Raising a lower bound a few operators at a time: 4 electrons in 4 orbitals of Co(CO)H with its Co–H bond stretched to 3.50 Å

Co(CO)H, bent to 120°, with its Co–H bond stretched from 1.55 to 3.50 Å. It lies in the xy plane. We keep 4 electrons in 4 atom-centred combinations of ROHF/def2-SVP orbitals of the triplet, and freeze the other 38. They are 1 = s(Co), 2 = s(H), 3 = dz²(Co), 4 = dx²−y²(Co).

Let a_p and b_p remove an up and a down electron from orbital p, and E_pq = a_p†a_q + b_p†b_q. Then H = Σ h_pq E_pq + ½ Σ (pq|rs) (E_pq E_rs − δ_qr E_ps) is defined by these rounded integrals, with h_pq = h_qp and (pq|rs) = (qp|rs) = (rs|pq). Any others are set to zero. That can drop small repulsion integrals, apart from their mean field, which we add to h. With that and the rounding, this H is only a model of the active space. Energies are in millihartree.
h11 = −987, h22 = −948, h33 = −1757, h44 = −1749, h12 = −14, h13 = 18, h14 = −6, h23 = −4, h24 = −1, h34 = 12
(11|11) = 269, (11|22) = 169, (11|33) = 344, (11|44) = 344, (22|22) = 518, (22|33) = 159, (22|44) = 161, (33|33) = 931, (33|44) = 844, (44|44) = 921
(12|12) = 6, (13|13) = 8, (14|14) = 9, (34|34) = 40
(11|12) = −6, (11|13) = −5, (11|14) = −4, (22|12) = −4, (22|13) = −3, (22|14) = −2, (22|24) = 4, (33|12) = −19, (33|13) = −30, (33|14) = −21, (33|23) = 10, (33|24) = 5, (33|34) = −10, (44|12) = −18, (44|13) = −29, (44|14) = −24, (44|23) = 9, (44|24) = 5, (44|34) = −10
(13|14) = 2, (13|34) = −2, (14|34) = −3

E₀ is the lowest energy of this finite-basis H for 4 electrons with total spin 1. ⟨H⟩ is linear in the moments γ_pq = ⟨E_pq⟩ and Γ(pq|rs) = ⟨E_pq E_rs⟩ − δ_qr γ_ps, the spin-free one- and two-electron reduced density matrices (RDMs). As H is real, we can take the state to be real, with γ_pq = γ_qp and Γ(pq|rs) = Γ(rs|pq) = Γ(qp|sr). Minimizing ⟨H⟩ over all values of the moments that meet a chosen set of necessary conditions is a semidefinite program, and gives a lower bound (the variational 2-RDM method, or bootstrap).

Our operators are the excitations E_pq, the triplet excitations M_pq = √6 b_p†a_q, the singlet pairs S_pq = b_q a_p + b_p a_q, the triplet pairs T_pq = √6 a_q a_p, the hole pairs S† and T†, and c_p = √2 a_p and c†. The square roots only clear fractions. Averaging a state over all directions of its spin leaves γ and Γ unchanged, so we always do so, for trial states too. Then γ and Γ determine the averages of our operators' products. Normal ordering gives
⟨S_pq†S_rs⟩ = Γ(pr|qs) + Γ(ps|qr)
For holes, add 2δ_pq w_rs + 2δ_rs w_pq − δ_ps w_rq − δ_rq w_ps to each Γ(pq|rs), where w = δ − γ.

The N-representability conditions that we impose are:
- Sum rules, two for the number of electrons and one for the total spin: Σ γ_pp = 4, Σ_r Γ(pq|rr) = 3γ_pq and Σ Γ(pq|qp) = −4.
- Box bounds: 0 ≤ γ_pp ≤ 2, 0 ≤ Γ(pp|qq) ≤ 4, and any other γ is within ±1 and Γ within ±2.
- ⟨A†A⟩ ≥ 0 for each single operator A above.
- The square O†O has ⟨O†O⟩ ≥ 0 for every real combination O of the operators in a chosen basis, so that their moment matrix ⟨A†B⟩ is positive semidefinite. It has a block for each type of operator, and the constant 1 counts as type E. Complete blocks give the P (S, T), Q (S†, T†) and G (E, M) conditions.

This H is small enough to diagonalize, so we do that first. To make a trial state, we take the main kets of the exact lowest state, and optimize and round their amplitudes. This trial state, which we don't normalize, gives an upper bound. In its kets, pq creates the singlet pair a_p†b_q† + a_q†b_p†, pp creates a_p†b_p†, and a lone p creates a_p†.
ψ = 50|22 3 4⟩ + 46|12 3 4⟩ + 10|11 3 4⟩ + 6|11 2 3⟩ − 5|22 1 3⟩ + 5|44 2 3⟩ − 3|11 2 4⟩ + 3|22 1 4⟩ − 3|33 2 4⟩
Its energy is U ≈ −3541.741. The orbitals hold 0.66, 1.35, 1.00 and 0.99 electrons. By the gap we mean U minus the lower bound, and by a gain or loss a rise or fall of the lower bound. We also solve with complete blocks beforehand, and use that bound and E₀ to judge our progress and decide when to stop.

We start with these operators in the basis:
Complete blocks: E, M
The bound is then −3555.21.

At each step we look for single operators or small groups that would rule out the current minimizer, and shortlist them, mainly by cheap estimates that use ψ. We try each candidate by solving again, and keep the one that raises the bound most per operator. Those that we show or work through are picked afterwards: the winner, and a sample that favours large gains and violations. Choices are made before rounding, and ties or very near ties are broken arbitrarily. Gains, losses and computed bounds follow from the rounded gaps, so a very small gain or loss shows as zero. Moments, matrix entries, weights and other diagnostics are each rounded from unrounded values, so they can disagree in the last digits, or show as zero when small. Numbers are computed in floating point unless they are called proved. Proved bounds are rounded outwards, and the windows between them come from the printed numbers. By the minimizer we mean the optimal moments, taken near their analytic centre if they aren't unique.

The dual solution is a certificate: it writes ⟨H⟩ as the bound plus nonnegative terms, such as weighted squares. A term's slack is its value in ψ, so the slacks add up to the gap and show where the bound, or ψ, falls short. In a tight certificate, an operator's square can therefore have a large weight only if the operator nearly annihilates ψ. A certificate's split into squares isn't unique, so squares that we quote in different places can come from different splits. If a square averages to −v at the minimizer, forcing it up to zero should raise the bound by about kv²/2, where k is its stiffness. A new operator often gains more than that, since it allows other squares too. One extra solve gives the stiffness of every square: 1/k = gᵀ(∇²Φ)⁻¹g, where g is the gradient of that average with respect to the independent moments, and Φ = −μ Σ log det is the interior-point solver's barrier, summed over the blocks and scalar inequalities, at the central path's point with μ = gap/200.

Step 1. The gap is 13.47. We try 22 candidates, and show 9.
Slack in each block or other part of the certificate, leaving out any that rounds to zero: single operators 2.6, E 6.0, M 4.9.
Terms with most slack, taking at most one from each block: the square of M41 + 0.72 M31 − 0.67 M21 − 0.63 M14 + … with weight 2.7 has 3.7; the square of E22 + 0.54 E11 − 0.13 E21 − 1.68 + … with weight 414 has 3.1.
(a) The minimizer has Γ(14|14) = −0.27 (0.01 in ψ; coefficient 9 in ⟨H⟩, counting every term with this moment), Γ(11|11) = 0.05 and Γ(44|44) = 0.01. For O = S44 + 0.9 S11,
⟨O†O⟩ = 2Γ(44|44) + 1.62Γ(11|11) + 3.6Γ(14|14) = 0.02 + 0.08 − 0.97 = −0.87, against 0.11 in ψ.
Adding S11 and S44 would give the enlarged matrix the lowest eigenvalue −0.48, whose eigenvector's square has stiffness 40, which suggests a gain of 4.6. They gain 2.28.
(b) The minimizer has Γ(22|22) = 0.584 (0.73 in ψ), Γ(12|22) = 0.544 (0.67 in ψ; coefficient −8 in ⟨H⟩), γ11 = 0.73, γ12 = 0.729, γ22 = 1.292, Γ(11|22) = 0.73 and Γ(12|21) = 0.43. For O = S22† + 0.3 S12†,
⟨O†O⟩ = [4 − 4γ22 + 2Γ(22|22)] + 0.09[2 − γ11 − γ22 + Γ(11|22) + Γ(12|21)] + 0.6[2Γ(12|22) − 2γ12] = 0.000 + 0.102 − 0.222 = −0.120, against 0.009 in ψ.
Adding S12† and S22† would give eigenvalue −0.11 and stiffness 640, so we expect 3.9. They gain 5.48.
(c) The minimizer has Γ(23|23) = −0.24 (0.00 in ψ; coefficient 0 in ⟨H⟩), γ33 = 0.99, Γ(12|12) = 0.08, Γ(13|13) = −0.28 and Γ(33|33) = 0.00. For O = S33† + 0.9 S22† + 0.2 S11†,
⟨O†O⟩ = [4 − 4γ33 + 2Γ(33|33)] + 0.81[4 − 4γ22 + 2Γ(22|22)] + 0.04[4 − 4γ11 + 2Γ(11|11)] + 3.6Γ(23|23) + 0.8Γ(13|13) + 0.72Γ(12|12) = 0.04 + 0.00 + 0.05 − 0.86 − 0.22 + 0.06 = −0.93, against 0.22 in ψ.
Adding S11†, S22† and S33† would give eigenvalue −0.52 and stiffness 5.9, so we expect 0.80. They gain 1.36.
Gains from other candidates: S11 and S33 → 1.43; S11, S33 and S44 → 3.96; S13 and S33 → 0.01; S24 and S33 → 0.01; S11† and S44† → 0.48; S22†, S33† and S44† → 1.21.
We keep S12† and S22†. To see why S22† and S12† go together, note that S22†|11 3 4⟩ = −S12†|12 3 4⟩. These kets have amplitudes 10 and 46 in ψ, so they cancel in S22† + 0.22 S12†. Its square averages to 0.00025 in ψ, against 0.058 for S22† alone. The new certificate has S12† in the square of S22† + 0.2 S12†, with weight 93.

Step 2. The gap is 7.99. We try 22 candidates, and show 9.
Slack by part: E 3.3, M 4.6, S† 0.1.
Terms with most slack: the square of M41 − 0.79 M14 + 0.77 M11 + 0.74 M31 + … with weight 2.0 has 3.3; the square of E22 + 0.86 E11 + 0.23 E31 − 1.94 + … with weight 117 has 1.5.
(a) The minimizer has Γ(24|24) = −0.22 (0.00 in ψ; coefficient 0 in ⟨H⟩), γ22 = 1.30, γ44 = 0.98, Γ(22|22) = 0.62 and Γ(44|44) = 0. For O = S22† + S44†,
⟨O†O⟩ = [4 − 4γ22 + 2Γ(22|22)] + [4 − 4γ44 + 2Γ(44|44)] + 4Γ(24|24) = 0.04 + 0.08 − 0.88 = −0.76, against 0.093 in ψ.
Adding S44† would give eigenvalue −0.38 and stiffness 11, so we expect 0.79. It gains 0.59.
(b) The minimizer has γ11 = 0.73 (0.66 in ψ) and Γ(12|12) = 0.07 (0.14 in ψ; coefficient 6 in ⟨H⟩). For A = S12†, B = S22† and C = S11†,
⟨A†A⟩ = 2 − γ11 − γ22 + Γ(11|22) + Γ(12|21) = 1.19
⟨A†B⟩ = −2γ12 + 2Γ(12|22) = −0.23, ⟨B†B⟩ = 4 − 4γ22 + 2Γ(22|22) = 0.05
⟨A†C⟩ = −2γ12 + 2Γ(11|12) = −1.24, ⟨B†C⟩ = 2Γ(12|12) = 0.14, ⟨C†C⟩ = 4 − 4γ11 + 2Γ(11|11) = 1.25
So O = A + B + 0.8C has ⟨O†O⟩ = −0.18, against 0.027 in ψ.
Adding S11† would give eigenvalue −0.080 and stiffness 210, so we expect 0.67. It gains 1.21.
Gains from other candidates: S11 and S33 → 1.61; S11, S33 and S44 → 3.55; S11 and S44 → 2.34; S14 and S44 → 0.37; S23 and S44 → 0.03; S24† → 0.28; S33† → 0.35.
We keep S11†, which puts a singlet pair into s(Co). The operator S11† + 1.5 S12† puts an electron into the combination of orbitals φ1 + 1.5φ2 (where φ_p is orbital p), which already holds 1.88 electrons. So its square averages to only 0.24 in ψ, against 1.5 for S11† alone. The new certificate has S11† in the square of S22† + 0.34 S12† + 0.14 S11†, with weight 81, and its cross terms with S11† supply −15 of the coefficient −28 of γ12 in ⟨H⟩.

Step 3. The gap is 6.78. We try 22 candidates, and show 8.
(a) The minimizer has Γ(24|24) = −0.17 (0.00 in ψ; coefficient 0 in ⟨H⟩), γ22 = 1.32, γ44 = 0.98, Γ(22|22) = 0.66 and Γ(44|44) = 0. For O = S22† + S44†,
⟨O†O⟩ = [4 − 4γ22 + 2Γ(22|22)] + [4 − 4γ44 + 2Γ(44|44)] + 4Γ(24|24) = 0.04 + 0.08 − 0.68 = −0.56, against 0.093 in ψ.
Adding S44† would give eigenvalue −0.36 and stiffness 7.8, so we expect 0.51. It gains 0.35.
(b) The minimizer has Γ(14|14) = −0.19 (0.01 in ψ; coefficient 9 in ⟨H⟩) and Γ(11|11) = 0.06. For O = S44 + 0.9 S11,
⟨O†O⟩ = 2Γ(44|44) + 1.62Γ(11|11) + 3.6Γ(14|14) = 0.00 + 0.10 − 0.68 = −0.58, against 0.11 in ψ.
Adding S11 and S44 would give eigenvalue −0.32 and stiffness 25, so we expect 1.3. They gain 1.62.
(c) The minimizer has Γ(13|13) = −0.18 (0.00 in ψ; coefficient 8 in ⟨H⟩), Γ(33|33) = 0 and Γ(34|34) = −0.01. For O = S11 + 0.8 S33 + 0.8 S44,
⟨O†O⟩ = 2Γ(11|11) + 1.28Γ(33|33) + 1.28Γ(44|44) + 3.2Γ(13|13) + 3.2Γ(14|14) + 2.56Γ(34|34) = 0.12 + 0.00 + 0.00 − 0.58 − 0.61 − 0.03 = −1.10, against 0.13 in ψ.
Adding S11, S33 and S44 would give eigenvalue −0.48 and stiffness 11, so we expect 1.3. They gain 2.84.
Gains from other candidates: S11, S12 and S44 → 1.71; S11 and S33 → 1.08; S33 and S44 → 0.45; S33† → 0.25; S34† → 0.05.
We keep S11, S33 and S44.

Step 4. The gap is 3.94. We try 15 candidates, and show 7.
Slack by part: single operators 0.13, E 2.33, M 0.99, S 0.43, S† 0.06.
Terms with most slack: the square of E44 − 0.66 E22 − 0.46 E11 − 0.33 E41 + … with weight 46 has 1.1; the square of M21 − 0.92 M11 − 0.55 M22 + 0.53 M12 + … with weight 4.7 has 0.8; the square of S44 + 0.76 S33 + 0.41 S11 with weight 8.7 has 0.43.
(a) The minimizer has Γ(13|14) = −0.12 (0.00 in ψ; coefficient 4 in ⟨H⟩), Γ(11|11) = 0.07, Γ(33|44) = 0.97 and Γ(34|43) = −0.97. For O = S34 + 0.8 S11,
⟨O†O⟩ = [Γ(33|44) + Γ(34|43)] + 1.28Γ(11|11) + 3.2Γ(13|14) = 0.00 + 0.09 − 0.38 = −0.29, against 0.074 in ψ.
Adding S34 would give eigenvalue −0.19 and stiffness 40, so we expect 0.72. It gains 1.12.
(b) The minimizer has Γ(23|24) = −0.110 (0.00 in ψ; coefficient 0 in ⟨H⟩), γ22 = 1.332, γ33 = 0.99, γ44 = 0.98 and Γ(22|22) = 0.69. For O = S34† + 0.9 S22†,
⟨O†O⟩ = [2 − γ33 − γ44 + Γ(33|44) + Γ(34|43)] + 0.81[4 − 4γ22 + 2Γ(22|22)] + 3.6Γ(23|24) = 0.03 + 0.04 − 0.40 = −0.33, against 0.058 in ψ.
Adding S34† would give eigenvalue −0.21 and stiffness 8.1, so we expect 0.18. It gains 0.17.
(c) The minimizer has γ11 = 0.69 (0.66 in ψ). For A = S11†, B = S12† and C = S14†,
⟨A†A⟩ = 4 − 4γ11 + 2Γ(11|11) = 1.353
⟨A†B⟩ = −2γ12 + 2Γ(11|12) = −1.280, ⟨B†B⟩ = 2 − γ11 − γ22 + Γ(11|22) + Γ(12|21) = 1.217
⟨A†C⟩ = −2γ14 + 2Γ(11|14) = −0.194, ⟨B†C⟩ = −γ24 + Γ(11|24) + Γ(12|41) = 0.053, ⟨C†C⟩ = 2 − γ11 − γ44 + Γ(11|44) + Γ(14|41) = 0.63
So O = A + B + 0.2C has ⟨O†O⟩ = −0.021, against 0.017 in ψ.
Adding S14† would give eigenvalue −0.011 and stiffness 1100, so we expect 0.07. It gains 0.09.
Gains from other candidates: S12, S22 and S34 → 1.36; S14 → 0.34; S22 → 0.07; S23 → 0.06.
We keep S34, which takes a singlet pair from dz²(Co) and dx²−y²(Co). The new certificate has S34 in the square of S34 + 0.29 S11 + 0.28 S44 − 0.13 S33, with weight 12, and its cross terms with S34 supply −6.2 of the coefficient −20 of Γ(33|34) in ⟨H⟩.

Step 5. The gap is 2.815. We try 21 candidates, and show 8.
Terms with most slack: the square of S44 + 0.78 S34 + 0.74 S33 + 0.59 S11 with weight 7.3 has 0.7; the square of M11 − 0.79 M12 + 0.53 M21 − 0.18 M24 + … with weight 7.8 has 0.6.
(a) The minimizer has Γ(14|14) = −0.020 (0.009 in ψ; coefficient 9 in ⟨H⟩), Γ(14|44) = 0.060 (0.033 in ψ; coefficient −48 in ⟨H⟩), Γ(11|11) = 0.07, Γ(11|14) = 0.04, Γ(11|44) = 0.67, Γ(14|41) = −0.35 and Γ(44|44) = 0.007. For O = S44 + 0.4 S11 − 0.4 S14,
⟨O†O⟩ = 2Γ(44|44) + 0.32Γ(11|11) + 0.16[Γ(11|44) + Γ(14|41)] + 1.6Γ(14|14) − 1.6Γ(14|44) − 0.64Γ(11|14) = 0.014 + 0.022 + 0.051 − 0.032 − 0.096 − 0.026 = −0.067, against 0.014 in ψ.
Adding S14 would give eigenvalue −0.070 and stiffness 260, so we expect 0.64. It gains 0.942.
(b) The minimizer has Γ(24|24) = −0.035 (0.000 in ψ; coefficient 0 in ⟨H⟩), Γ(14|24) = 0.034 (0.004 in ψ; coefficient 0 in ⟨H⟩), Γ(22|22) = 0.68 (0.73 in ψ), Γ(11|22) = 0.67, Γ(12|21) = 0.56 and Γ(12|22) = 0.646. For O = S44 − 0.8 S12 + 0.7 S22,
⟨O†O⟩ = 2Γ(44|44) + 0.64[Γ(11|22) + Γ(12|21)] + 0.98Γ(22|22) − 3.2Γ(14|24) + 2.8Γ(24|24) − 2.24Γ(12|22) = 0.014 + 0.787 + 0.666 − 0.109 − 0.098 − 1.447 = −0.187, against 0.009 in ψ.
Adding S12 and S22 would give eigenvalue −0.11 and stiffness 20, so we expect 0.12. They gain 0.233, and separately they gain 0.165 and 0.008.
(c) The minimizer has Γ(13|33) = 0.028 (0.020 in ψ; coefficient −60 in ⟨H⟩), Γ(13|31) = −0.44 (−0.33 in ψ; coefficient 8 in ⟨H⟩), Γ(11|33) = 0.68 and Γ(33|33) = 0.0035. For O = S33 − 0.2 S13,
⟨O†O⟩ = 2Γ(33|33) + 0.04[Γ(11|33) + Γ(13|31)] − 0.8Γ(13|33) = 0.0070 + 0.0096 − 0.0224 = −0.0058, against 0.0023 in ψ.
Adding S13 would give eigenvalue −0.035 and stiffness 420, so we expect 0.26. It gains 0.479.
Gains from other candidates: S22 → 0.008; S13† → 0.050; S14† → 0.114; S33†, S34† and S44† → 0.015; S34† → 0.001.
We keep S14, which takes a singlet pair from s(Co) and dx²−y²(Co). Note that S44|44 2 3⟩ = 2 S14|12 3 4⟩. These kets have amplitudes 5 and 46 in ψ, so they cancel in S44 − 0.22 S14. Its square averages to 0.00076 in ψ, against 0.014 for S44 alone. The new certificate has S14 in the square of S34 + 0.92 S44 + 0.43 S33 − 0.34 S14 + …, with weight 14, and its cross terms with S14 supply −18 of the coefficient −48 of Γ(14|44) in ⟨H⟩.

Step 6. The gap is 1.873. We try 14 candidates, and show 6.
Terms with most slack: the square of M21 + 0.81 M11 − 0.58 M12 − 0.27 M24 + … with weight 5.7 has 0.57; the square of E22 + 0.88 E11 + 0.36 E44 − 2.28 + … with weight 240 has 0.31.
The off-diagonal moments that lower the minimizer's energy most, relative to ψ, are Γ(13|31) = −0.49 (−0.33 in ψ; coefficient 8 in ⟨H⟩), Γ(23|44) = −0.04 (0.00 in ψ; coefficient 18 in ⟨H⟩), Γ(14|33) = 0.125 (0.109 in ψ; coefficient −42 in ⟨H⟩) and Γ(14|41) = −0.39 (−0.32 in ψ; coefficient 9 in ⟨H⟩).
add | lowest eigenvector of the enlarged matrix | eigenvalue −v | eigenvector's square in ψ | k | kv²/2 | gain
S12, S13 | 0.6 S33 + 0.5 S34 + 0.5 S11 − 0.3 S13 + … | −0.049 | 0.010 | 140 | 0.17 | 0.343
S13 | 0.7 S33 + 0.6 S34 − 0.4 S13 + 0.3 S11 + … | −0.027 | 0.021 | 460 | 0.17 | 0.269
S22 | 0.7 S44 − 0.5 S11 − 0.4 S34 + 0.2 S22 + … | −0.023 | 0.010 | 37 | 0.010 | 0.016
S13† | 0.8 S22† + 0.5 S12† + 0.3 S11† + 0.1 S13† | −0.0039 | 0.0053 | 1500 | 0.011 | 0.031
S14† | 0.6 S12† + 0.6 S22† + 0.5 S11† + 0.2 S14† | −0.015 | 0.0073 | 720 | 0.081 | 0.102
S44† | 0.8 S22† + 0.6 S44† − 0.1 S11† + … | −0.080 | 0.011 | 3.1 | 0.010 | 0.008
We keep S13, which takes a singlet pair from s(Co) and dz²(Co). Note that S34|44 2 3⟩ = S13|12 3 4⟩. These kets have amplitudes 5 and 46 in ψ, so they cancel in S34 − 0.11 S13. Its square averages to 0.0015 in ψ, against 0.0049 for S34 alone. The new certificate has S13 in the square of S34 + 0.46 S33 + 0.27 S44 − 0.24 S13 + …, with weight 18, and its cross terms with S13 supply −8.7 of the coefficient −42 of Γ(14|33) in ⟨H⟩.

Step 7. The gap is 1.604. We try 13 candidates, and show 8.
(a) The minimizer has Γ(13|24) = 0.037 (0.002 in ψ; coefficient 0 in ⟨H⟩) and Γ(13|14) = −0.001 (0.005 in ψ; coefficient 4 in ⟨H⟩). For A = S34, B = S11, C = S13 and D = S12,
⟨A†A⟩ = Γ(33|44) + Γ(34|43) = 0.0072
⟨A†B⟩ = 2Γ(13|14) = −0.002, ⟨B†B⟩ = 2Γ(11|11) = 0.104
⟨A†C⟩ = Γ(13|34) + Γ(14|33) = 0.032, ⟨B†C⟩ = 2Γ(11|13) = 0.020, ⟨C†C⟩ = Γ(11|33) + Γ(13|31) = 0.17
⟨A†D⟩ = Γ(13|24) + Γ(14|23) = 0.069, ⟨B†D⟩ = 2Γ(11|12) = 0.258, ⟨C†D⟩ = Γ(11|23) + Γ(12|31) = −0.01, ⟨D†D⟩ = Γ(11|22) + Γ(12|21) = 1.21
So O = A + 0.4B − 0.2C − 0.14D has ⟨O†O⟩ = −0.012, against 0.012 in ψ.
Adding S12 would give eigenvalue −0.020 and stiffness 190, so we expect 0.038. It gains 0.074.
(b) The minimizer has Γ(13|24) = 0.037 (0.002 in ψ; coefficient 0 in ⟨H⟩), Γ(14|23) = 0.033 (0.002 in ψ; coefficient 0 in ⟨H⟩), Γ(22|22) = 0.702 (0.730 in ψ), Γ(11|22) = 0.64, Γ(12|21) = 0.57, Γ(12|22) = 0.651, Γ(23|24) = −0.002, Γ(33|44) = 0.991 and Γ(34|43) = −0.984. For O = S34 − 0.8 S12 + 0.7 S22,
⟨O†O⟩ = [Γ(33|44) + Γ(34|43)] + 0.64[Γ(11|22) + Γ(12|21)] + 0.98Γ(22|22) − 1.6[Γ(13|24) + Γ(14|23)] + 2.8Γ(23|24) − 2.24Γ(12|22) = 0.007 + 0.774 + 0.688 − 0.112 − 0.006 − 1.458 = −0.107, against 0.004 in ψ.
Adding S12 and S22 would give eigenvalue −0.056 and stiffness 24, so we expect 0.038. They gain 0.101, and separately they gain 0.074 and 0.008.
Gains from other candidates: S22 → 0.008; S24 → 0.017; S13† → 0.044; S14† → 0.045; S33† → 0.000; S34† → 0.032.
We keep S12, which takes a singlet pair from s(Co) and s(H). The new certificate has S12 in the square of S34 + 0.53 S44 + 0.22 S33 − 0.023 S12 + …, with weight 21.

With 10 operators added, the bound is −3543.271 and the gap is 1.530. We stop here, because little is left to gain in this way.

To judge what completing one block would gain, we can add up kv²/2 over the negative eigenvectors that it would have at the last minimizer:
block | lowest eigenvalue | Σ kv²/2 | gain
S | −0.062 | 0.055 | 0.132
S† | −0.13 | 0.10 | 0.288
T | −0.0030 | 0.001 | 0.001
T† | 0.040 | 0 | 0.000
Completing every block, which gives all of P, Q and G, would leave a gap of 1.145. Adding the T1 and T2 conditions as well, ⟨O†O + OO†⟩ ≥ 0 for every cubic O, would leave 0.255.

The sum-of-squares certificate for the conditions that we chose, rounded to rational numbers and verified in exact arithmetic, proves E₀ ≥ −3543.272. These are some of its main squares:
weight | operator | slack
382 | E22 + 0.75 E11 − 0.12 E21 − 1.86 + … | 0.22
79 | S22† + 0.28 S12† + 0.06 S11† | 0.04
41 | E44 − 0.28 E43 + 0.16 E11 − 1.18 + … | 0.07
37 | E11 + 0.55 E21 + 0.2 E41 − 1.03 + … | 0.10
10 | M21 − 0.21 M24 − 0.14 M23 − 0.14 M22 + … | 0.39
7.8 | M11 − 0.86 M12 − 0.14 M14 − 0.1 M13 + … | 0.34
The sum E11 + E22 counts the electrons in s(Co) and s(H) together, and that number fluctuates much less than its parts: its variance is 0.016 in ψ, against 0.26 for E22 alone.

With the trial state, we have proved −3543.272 ≤ E₀ ≤ −3541.741, a window of 1.531. Our earlier diagonalization gave E₀ ≈ −3541.990, so the lower bound is off by 1.282 and the upper by 0.249.